When does the well (1 + 4r)e^(−r) first bind in the s wave? Pointwise and averaged bounds

Take H = −∇² − g v(r) (ħ = 1, mass ½) in the continuum in three dimensions, with v(r) = (1 + 4r)e^(−r). Bound states with ℓ = 0 appear at g = g₁, g₂, …. Write the radial function at zero energy as f/r, and bound g₁ by iterating from f₀ = 1. Compare the start 1 − e^(−r), and the case of v multiplied by e^(−r).

Bounds are rounded outwards (lower ones down, upper ones up), and Temple's parameter ρ is rounded down. Errors and gaps come from the printed numbers.

Let h = Gf be the bounded solution of −h″ = v f with h(0) = 0. G has a positive kernel and eigenvalues 1/gⱼ, so g₁ lies between the extremes of f/Gf for any positive f (Collatz–Wielandt). Put fₙ₊₁ = Gfₙ.

v f₀ = (1 + 4r)e^(−r)
f₁ = 9 − (9 + 4r)e^(−r)
f₀/f₁ has its minimum 1/9 = 1/9 ≈ 0.11111 at r = ∞, and diverges at r = 0.
v f₁ = (9 + 36r)e^(−r) − (9 + 40r + 16r²)e^(−2r)
f₂ = 251/4 − (81 + 36r)e^(−r) + (73/4 + 18r + 4r²)e^(−2r)
f₁/f₂ has its minimum 9/(251/4) = 36/251 ≈ 0.14343 at r = ∞, and has its maximum, from the slopes, 5/(53/2) = 10/53 ≈ 0.18868 at r = 0.
v f₂ = (251/4 + 251r)e^(−r) − (81 + 360r + 144r²)e^(−2r) + (73/4 + 91r + 76r² + 16r³)e^(−3r)
f₃ = 134939/324 − (2259/4 + 251r)e^(−r) + (657/4 + 162r + 36r²)e^(−2r) − (5177/324 + 673r/27 + 12r² + 16r³/9)e^(−3r)
f₂/f₃ has its minimum (251/4)/(134939/324) = 20331/134939 ≈ 0.15067 at r = ∞, and has its maximum, from the slopes, (53/2)/(4597/27) = 1431/9194 ≈ 0.15564 at r = 0. Then f₄ is found in the same way, but not written out.

G is symmetric, so aᵢ₊ⱼ = ∫₀^∞ v fᵢ fⱼ dr depends only on i + j, and each aₖ/aₖ₊₁ is a Rayleigh quotient above g₁.
a₀ = 1 + 4 = 5
a₁ = 9 + 36 − 9/2 − 10 − 4 = 53/2 = 26.5, a₀/a₁ = 10/53 ≈ 0.1886792
a₂ = 251/4 + 251 − 81/2 − 90 − 36 + 73/12 + 91/9 + 152/27 + 32/27 = 4597/27 ≈ 170.2593, a₁/a₂ = 1431/9194 ≈ 0.1556450
a₃ = 53483/48 ≈ 1114.229, a₂/a₃ = 73552/481347 ≈ 0.1528045
a₄ = 4934802499/675000 ≈ 7310.819, a₃/a₄ ≈ 0.1524083

Temple's inequality needs a number ρ ≤ g₂. Here Tr G = ∫ r v dr = 9, so g₁ ≤ a₁/a₂ ≤ 0.1557 gives g₂ ≥ 1/(9 − 1/0.1557) ≥ 0.387. With ρ = 0.387, g₁ ≥ (ρaₖ₊₁ − aₖ)/(ρaₖ₊₂ − aₖ₊₁) if the numerator is positive, and k = 0 gives about 5.25550/39.3903. The row for fₙ gives the extremes of fₙ₋₁/fₙ, and then Temple's lower and Rayleigh's upper bound from the unrounded moments up to a₂ₙ, each pair with its relative gap.

iterate | least ratio | greatest | gap/g₁ | Temple | Rayleigh | gap/g₁
f₁ | 0.111 | none | open | 0.133 | 0.1557 | 15%
f₂ | 0.1434 | 0.189 | 30% | 0.15215 | 0.152409 | 0.17%
f₃ | 0.1506 | 0.1557 | 3.3% | 0.1523308 | 0.1523372 | 0.0042%
f₄ | 0.15204 | 0.15281 | 0.51% | 0.15233517 | 0.152335342 | 0.00011%

A validated node count gives 0.1523352916 < g₁ < 0.1523352917, and g₂ ≈ 0.9363. Measured from the middle of that interval, the last step divided the least ratio's error by 5.9 and Rayleigh's by 38. Knowing g₂ ≥ 0.936 would raise Temple's bound at f₂ to 0.1523311, and cut its error from 0.12% to 0.0028%.

Starting instead from f₀ = 1 − e^(−r):
v f₀ = (1 + 4r)e^(−r) − (1 + 4r)e^(−2r)
f₁ = 31/4 − (9 + 4r)e^(−r) + (5/4 + r)e^(−2r)
f₀/f₁ has its minimum 1/(31/4) = 4/31 ≈ 0.12903 at r = ∞, and has its maximum, from the slopes, 1/(7/2) = 2/7 ≈ 0.28571 at r = 0.
v f₁ = (31/4 + 31r)e^(−r) − (9 + 40r + 16r²)e^(−2r) + (5/4 + 6r + 4r²)e^(−3r)
f₂ = 5657/108 − (279/4 + 31r)e^(−r) + (73/4 + 18r + 4r²)e^(−2r) − (95/108 + 34r/27 + 4r²/9)e^(−3r)
f₁/f₂ has its minimum (31/4)/(5657/108) = 837/5657 ≈ 0.14796 at r = ∞, and has its maximum, from the slopes, (7/2)/(584/27) = 189/1168 ≈ 0.16182 at r = 0.
a₀ = 1 + 4 − 1 − 2 + 1/3 + 4/9 = 25/9 ≈ 2.777778
a₁ = 31/4 + 31 − 67/8 − 71/4 − 4 + 41/12 + 46/9 + 40/27 − 5/16 − 3/8 − 1/8 = 7699/432 ≈ 17.82176, a₀/a₁ = 1200/7699 ≈ 0.1558644
a₂ = 7869347/67500 ≈ 116.5829, a₁/a₂ = 4811875/31477388 ≈ 0.1528677
So a₁/a₂ gives g₁ ≤ 0.15287, an error of 0.35% instead of 2.2%, and f₁/f₂ lies between 0.1479 and 0.1619, a gap of 9.2% instead of 30%.

For v multiplied by e^(−r), from f₀ = 1:
v f₀ = (1 + 4r)e^(−2r)
f₁ = 5/4 − (5/4 + r)e^(−2r)
f₀/f₁ has its minimum 1/(5/4) = 4/5 = 0.8 at r = ∞, and diverges at r = 0.
v f₁ = (5/4 + 5r)e^(−2r) − (5/4 + 6r + 4r²)e^(−4r)
f₂ = 77/64 − (25/16 + 5r/4)e^(−2r) + (23/64 + 5r/8 + r²/4)e^(−4r)
f₁/f₂ has its minimum (5/4)/(77/64) = 80/77 ≈ 1.0390 at r = ∞, and has its maximum, from the slopes, (3/2)/(17/16) = 24/17 ≈ 1.4118 at r = 0.
a₀ = 1/2 + 1 = 3/2 = 1.5
a₁ = 5/8 + 5/4 − 5/16 − 3/8 − 1/8 = 17/16 = 1.0625, a₀/a₁ = 24/17 ≈ 1.411765
a₂ = 77/128 + 77/64 − 25/64 − 15/32 − 5/32 + 23/384 + 11/192 + 11/432 + 1/216 = 809/864 ≈ 0.9363426, a₁/a₂ = 918/809 ≈ 1.134734
a₃ = 93181/110592 ≈ 0.8425655, a₂/a₃ = 103552/93181 ≈ 1.111300
a₄ ≈ 0.7604553, a₃/a₄ ≈ 1.107975
Tr G = 5/4 = 1.25 and g₁ ≤ a₁/a₂ ≤ 1.135 allow ρ = 2.71. Temple's quotient at f₂ is about 1.34701/1.21827, so the moments give 1.1056 ≤ g₁ ≤ 1.10798, while f₁/f₂ lies between 1.038 and 1.42. These gaps are 0.21% and 35% of the node count's g₁ ≈ 1.107.